Anderson's cluster bound for the three-state quantum Potts model on the infinite diamond lattice

Each site is bonded to its four nearest neighbours. Each site has one of three colours. A bond with equal colours has energy J, and each change of one site's colour has amplitude −h. Enclose the ground-state energy per site, e₀, for
  J = −3; h = 2

Bounds are rounded outwards (lower ones down, upper ones up). Percentages come from the rounded numbers as printed.

The lattice contains a star with four arms, with bonds 1–2, 1–3, 1–4, 1–5. Let K be the same model on this cluster, with J = −6; h = 4 on site 1 and 1 elsewhere. Its couplings total ΣJ = −24, Σh = 8, which is what H has for 4 sites, counting half of each bond at a site. The lattice's symmetries reach every site and every bond, so all copies of K add up to a multiple of H. Hence e₀ is at least K's lowest level divided by that number of sites.

No off-diagonal element is positive, so by Perron–Frobenius some ground state is nonnegative and has every symmetry. Up to the site permutations (2 3 4 5) and (2 3), and renaming the colours, the amplitudes (with their weights) are ψ₁ on AAAAA (3), ψ₂ on AAAAB (24), ψ₃ on AAABB (36), ψ₄ on AAABC (36), ψ₅ on AABBB (24), ψ₆ on AABBC (72), ψ₇ on ABBBB (6), ψ₈ on ABBBC (24), ψ₉ on ABBCC (18). The weight w counts the configurations that share an amplitude. K is symmetric for the squared norm Σ wψ², and ⟨K⟩ = Σ wψ(Kψ)/Σ wψ². On the amplitudes, K acts as
  (Kψ)₁ = −24ψ₁ − 8ψ₂ − 8ψ₇
  (Kψ)₂ = −ψ₁ − 19ψ₂ − 3ψ₃ − 3ψ₄ − 4ψ₅ − 4ψ₈
  (Kψ)₃ = −2ψ₂ − 16ψ₃ − 2ψ₄ − 2ψ₅ − 2ψ₆ − 4ψ₉
  (Kψ)₄ = −2ψ₂ − 2ψ₃ − 12ψ₄ − 12ψ₆
  (Kψ)₅ = −4ψ₂ − 3ψ₃ − 6ψ₅ − 3ψ₆ − ψ₇ − 5ψ₈
  (Kψ)₆ = −ψ₃ − 6ψ₄ − ψ₅ − 12ψ₆ − ψ₈ − ψ₉
  (Kψ)₇ = −4ψ₁ − 4ψ₅ − 4ψ₇ − 4ψ₈
  (Kψ)₈ = −4ψ₂ − 5ψ₅ − 3ψ₆ − ψ₇ − 3ψ₉
  (Kψ)₉ = −8ψ₃ − 4ψ₆ − 4ψ₈
For any positive ψ, the lowest level is a weighted average of the entry-by-entry ratios Kψ/ψ, as the overlap of ψ with that nonnegative ground state shows. So the least ratio is a lower bound (Barta). ψ = (84, 23, 10, 8, 9, 5, 17, 7, 5) gives Kψ = (−2336, −639, −270, −222, −243, −139, −468, −184, −128), so e₀ ≥ (−584/21)/4 = −146/21 ≥ −6.9524.

For an upper bound, give every site the unnormalized amplitudes (9, 2, 2). Two colours agree with probability 6593/7921, and the operator that sums all changes of a site's colour has the mean 80/89. With 2 bonds per site, e₀ ≤ −6·(6593/7921) − 2·(80/89) ≤ −6.7918.

Hence −6.9524 ≤ e₀ ≤ −6.7918, a gap of 3.4% of the trial energy's depth below the spectrum's mean (at −2).